Barta's bound for the Heisenberg model on a three-armed dendrimer

For 10 spins 1/2, H = Σ Sᵢ·Sⱼ over 9 bonds: 1–2, 1–3, 1–4, 2–5, 2–6, 3–7, 3–8, 4–9, 4–10. Bound the lowest energy E with total Sᶻ = 2, and the step from E to the lowest energy with Sᶻ = 3.

Bounds are rounded outwards (lower ones down, upper ones up) unless marked “about”. Errors and the step's range come from the printed bounds.

Rotating the sublattice {2,3,4} by π about z (Marshall) makes every exchange element −1/2, so E ≥ min Hψ/ψ for any ψ > 0 on the 120 configurations with 3 spins down. By Lieb–Mattis the ground state has spin (7 − 3)/2 = 2, so E is its energy. If a counts antiparallel bonds, ψ = 1 has Hψ/ψ = 2.25 − a. As a is at most 9 and averages 9×2×3×7/(10×9) = 21/5, −6.75 ≤ E ≤ −1.950.

Take ψ = tᵃ with t = 1.4. Exchanging an antiparallel bond's spins adds −½t^(the change in a) to the diagonal energy. The worst configuration at each a:
a | configurations | down spins of the worst | Hψ/ψ
9 | 1 | {2,3,4} | −2.25 − ½(6t⁻² + 3t⁻⁴) ≥ −4.172
7 | 6 | {3,4,5} | −1.25 − ½(t² + 6t⁻²) ≥ −3.761
5 | 60 | {1,2,3} | −0.25 − ½(t⁴ + 4) ≥ −4.171
3 | 50 | {1,2,5} | 0.75 − ½(3t²) ≥ −2.190
1 | 3 | {2,5,6} | 1.75 − ½(t⁴) ≥ −0.171
So E ≥ −4.172. Raising t worsens the row a = 5, and lowering it a = 9. Numerically, those values of a hold 21% and 44% of the true state's weight.

For comparison, H is the sum of the stars of 3 bonds around {2,3,4}, with the minima −(3 + 2)/4, so E ≥ −3×1.25 = −3.75.

The eigenvector certifies −3.63495 ≤ E ≤ −3.63494. Barta's and Rayleigh's bounds, each optimized, with parameters counted after symmetry and errors relative to that upper end:
  tᵃ (1 parameter): −4.171 (15%) and −3.375 (7.2%)
  a factor per bond and site (4 parameters): −3.665 (0.83%) and −3.545 (2.5%)
  + pairs at distance 2 (6 parameters): −3.658 (0.63%) and −3.63479 (0.0041%)
  + all pairs (6 parameters): −3.658 (0.63%) and −3.63479 (0.0041%)
Rayleigh's best t is about 1.850, and at its unrounded value Barta's bound is about −8.1.

With 2 spins down, such functions give [−1.990707, −1.990706]. So by them alone the step lies between −1.990707 + 3.63479 = 1.644083 and −1.990706 + 3.658 = 1.667294. That sector's eigenvector certifies [−1.990707, −1.990706], and the two eigenvectors narrow the difference to [1.644233, 1.644244].